The ground-state spin of V₁₆ as a trivalent cage of 4 triangles and 6 hexagons

All 16 sites are V⁴⁺ (s = 1/2). H = Σ J Sᵢ·Sⱼ over 24 bonds (model values, cm⁻¹):
J = 200 on 1–2, 1–3, 2–3, 6–7, 6–8, 7–8, 11–12, 11–13, 12–13, 14–15, 14–16, 15–16
J = 100 on 2–10, 3–4, 4–12, 5–6, 5–16, 8–9, 9–15, 10–11
J = 40 on 1–7, 4–5, 9–10, 13–14
Without diagonalizing, which total spin from 0 to 8 has the least energy E(S)? M is the total Sᶻ.

Bounds are rounded outwards (lower ones down, upper ones up) unless marked “about”. Differences and the percentage come from the printed bounds.

Lieb–Mattis fails on the loop 1–2–3–1, with its 3 antiferromagnetic bonds. A best collinear state turns 2, 3, 5, 7, 9, 11, 12, 14 down and frustrates 2–3, 6–8, 11–12, 15–16, for an energy −840 + 2×200 = −440 and |M| = 0. A matrix-product state certifies E(0) ≤ −962.81. Any sector with a lower bound above that is out.

Split H − 240M into solvable pieces and their symmetry images, whose minima add up to a lower bound. S(A) sums the spins on the sites A, and a ⊗ b → c gives the sizes of two spins and of their sum. M′ is a piece's own M:
  40 S₁·S₇ − 40M′ is least at 1/2 ⊗ 1/2 → 0: 40×(−0.75) − 40×0 = −30; likewise S₁₃·S₁₄
  70 S₂·S₁₀ − 70M′ is least at 1/2 ⊗ 1/2 → 0: 70×(−0.75) − 70×0 = −52.5; likewise S₃·S₄, S₄·S₁₂, S₅·S₆, S₅·S₁₆, S₈·S₉, S₉·S₁₅ and S₁₀·S₁₁
  40 S₄·S₅ − 40M′ is least at 1/2 ⊗ 1/2 → 0: 40×(−0.75) − 40×0 = −30; likewise S₉·S₁₀
  20 S₂·S(1,10) − 30M′ is least at 1/2 ⊗ 1 → 1/2: 20×(−1) − 30×(1/2) = −35 [8 images]
  10 S₂·S(3,10) is least at 1/2 ⊗ 1 → 1/2: 10×(−1) = −10 [8 images]
  90 S(1,2,3)² − 140M′ is least at spin 1/2: 90×0.75 − 140×(1/2) = −2.5; likewise S(6,7,8)², S(11,12,13)² and S(14,15,16)²
Bonds in several pieces get their full J: 180 + 20 = 200 on 1–2; 180 + 2×10 = 200 on 2–3; 70 + 20 + 10 = 100 on 2–10 (and bonds equivalent by symmetry). The pieces' fields total 140 + 40 + 2×30 = 240 on 1, 7, 13, 14; 140 + 70 + 30 = 240 on 2, 3, 6, 8, 11, 12, 15, 16; 2×70 + 40 + 2×30 = 240 on 4, 5, 9, 10. Subtract the squares' s(s+1) terms, 810. The sum is −2×30 − 8×52.5 − 2×30 − 8×35 − 8×10 − 4×2.5 − 810 = −1720, so at M = S, E(S) ≥ −1720 + 240S. That reaches −962.81 at S ≈ 3.15, and excludes S ≥ 4.

A moment bound minimizes ⟨H⟩ requiring only ⟨O†O⟩ ≥ 0 for spin polynomials O of a given degree (at degree 3, scalars and vectors on connected sites), and that S² acts as S(S+1) in the moments used. Optimality adds two facts about a sector's lowest state: ⟨[H, Sᵢ·Sⱼ×Sₖ]⟩ = 0, and ⟨[O, [H, O]]⟩ ≥ 0 for O = Σ c Sᵢ·Sⱼ. Certified bounds on E(S) (costs are for S = 0), with a dash where one wasn't run:
S | multiplets | degree 1 (23 moments, <0.1 s) ≥ | degree 2 (779, 1 s) ≥ | + optimality (779, 2 s) ≥ | + degree 3 (1764, 6 s) ≥ | trial ≤
0 | 1430 | −1620.01 | −981.22 | −977.91 | −965.58 | −962.81
1 | 3432 | −1585.17 | −966.84 | −960.68 | −943.06 | −925.83
2 | 3640 | −1514.46 | −913.83 | – | – | –
3 | 2548 | −1405.84 | −795.86 | – | – | –
The spins not listed are already excluded.

Degree 1 removes none; degree 2 removes S = 2 and 3; optimality removes S = 1. E(0) is enclosed to 2.77 cm⁻¹ (0.29% of 962.81). So the ground state has S = 0, as the collinear state suggests. The lowest level of another spin lies between −943.06 + 962.81 = 19.75 and −925.83 + 965.58 = 39.75 cm⁻¹ higher. In H − hM, no higher spin crosses before h = 19.75 cm⁻¹, about 21 T at g = 2 (0.9337 cm⁻¹ per tesla).

Uncertified, symmetrized ⟨Sᵢ·Sⱼ⟩ at S = 0 in the last relaxation (trial state in brackets), for one bond of each symmetry class: −0.40 (−0.42) on 1–2, −0.13 (−0.08) on 1–7, 0.07 (0.10) on 2–3, −0.45 (−0.46) on 2–10, −0.12 (−0.10) on 4–5.